The magnetization curve of the spin-½ Heisenberg polyacene strip

Each cell n ∈ ℤ has spins aₙ, bₙ, cₙ and dₙ of length ½ (ħ = 1), and

H = H₀ − h Sᶻ_total, with H₀ = Σₙ [aₙ·cₙ + bₙ·dₙ + cₙ·aₙ₊₁ + dₙ·bₙ₊₁ − 0.5 aₙ·bₙ].

Bound M, the ground state's Sᶻ per cell, for h ≥ 0.

Bounds on energies, M and h are rounded outwards (lower ones down, upper ones up). Widths come from the printed bounds.

Let e(h) be the ground-state energy per cell. At h = 1.4, the translates of

K = a₂·c₂ + 0.5 b₁·d₁ + 0.5 b₂·d₂ + c₁·a₂ + d₁·b₂ − 0.5 a₂·b₂ − 1.4 aᶻ₂ − 0.2 bᶻ₁ − 1.2 bᶻ₂ − 0.7 cᶻ₁ − 0.7 cᶻ₂ − 1.1 dᶻ₁ − 0.3 dᶻ₂

add up to H. The lowest sectors of K begin at −2.087 for total Sᶻ = −½ (35 states), −2.541 for ½ (35), −2.562 for 3/2 (21) and −2.294 for 5/2 (7). So e(1.4) ≥ −2.562.

Below, L ≤ e comes in the same way from clusters of up to ten spins, with the best added operator that cancels between translates. These are separate certificates, which are not printed, and L(1.4) = −2.4 improves on the bound from K. A matrix-product state with ⟨H₀⟩ ≤ ε and magnetization m (both rounded safely) gives e ≤ U = ε − hm, rounded up. Reversing all spins shows that M ≥ 0 for h > 0. A ground state at h is a trial state at h′, so (h′ − h)M ≤ U(h) − L(h′), and the best h′ on each side gives the last column. A cluster certificate proves M = 2 for h > 2.001.

h | ε | m | U | L | proved M
0 | −1.812 | 0 | −1.812 | −1.895 | within ±0.32
0.2 | −1.8017 | 0.0905 | −1.8198 | −1.905 | 0 to 0.43
0.4 | −1.7696 | 0.1972 | −1.8484 | −1.94 | 0 to 0.52
0.6 | −1.7139 | 0.3084 | −1.8989 | −2.002 | 0.006 to 0.61
0.8 | −1.6302 | 0.4278 | −1.9724 | −2.079 | 0.11 to 0.72
1 | −1.5122 | 0.5587 | −2.0709 | −2.16 | 0.21 to 0.83
1.2 | −1.3497 | 0.7061 | −2.197 | −2.259 | 0.32 to 1.00
1.4 | −1.125 | 0.8785 | −2.3549 | −2.4 | 0.48 to 1.20
1.6 | −0.8022 | 1.0931 | −2.5511 | −2.594 | 0.75 to 1.41
1.8 | −0.2842 | 1.3965 | −2.7979 | −2.833 | 1.01 to 1.64
2 | 0.87501 | 2 | −3.12499 | −3.12501 | 1.45 to 2
2.2 | 0.875 | 2 | −3.525 | −3.525 | 2

The trial magnetization rises at every step of this grid until it saturates.

At h = 1, the rows 0.4 and 1.4 give (−1.94 + 2.0709)/0.6 ≤ M ≤ (−2.0709 + 2.4)/0.4. That interval depends on the cluster (a run of sites in the order a₁, b₁, c₁, d₁, a₂, …) as follows. The row b₁…d₂ beats the −2.562 of K on the same cluster, because K has only simple weights and no other added operator.

best of up to three clusters of each length, by the sum of both L | L(0.4) | L(1.4) | M(1) | width, as a part of saturation | time
b₁…c₂ | −2.152 | −2.658 | 0 to 1.47 | 74% | 0.2 s
b₁…d₂ | −2.095 | −2.549 | 0 to 1.20 | 60% | 0.2 s
a₁…d₂ | −2.022 | −2.458 | 0.08 to 0.97 | 45% | 0.6 s
c₁…c₃ | −1.98 | −2.427 | 0.15 to 0.90 | 38% | 2 s
first table (up to 10 spins) | −1.94 | −2.4 | 0.21 to 0.83 | 31% | 5 s

The rounded table can't prove an exactly flat plateau, but it limits how wide one can be. A state of magnetization M has ⟨H₀⟩ ≥ L + hM for every row of the first table. To be a ground state it must lie at or below every trial energy, which is possible only between the fields listed here for chosen values of M.

M | ⟨H₀⟩ ≥ | lowest h | highest h
0 | −1.895 | 0 | (−1.7139 + 1.895)/0.3084 ≤ 0.59
1 | −0.994 | (−0.994 + 1.3497)/(1 − 0.7061) ≥ 1.21 | (−0.2842 + 0.994)/(1.3965 − 1) ≤ 1.80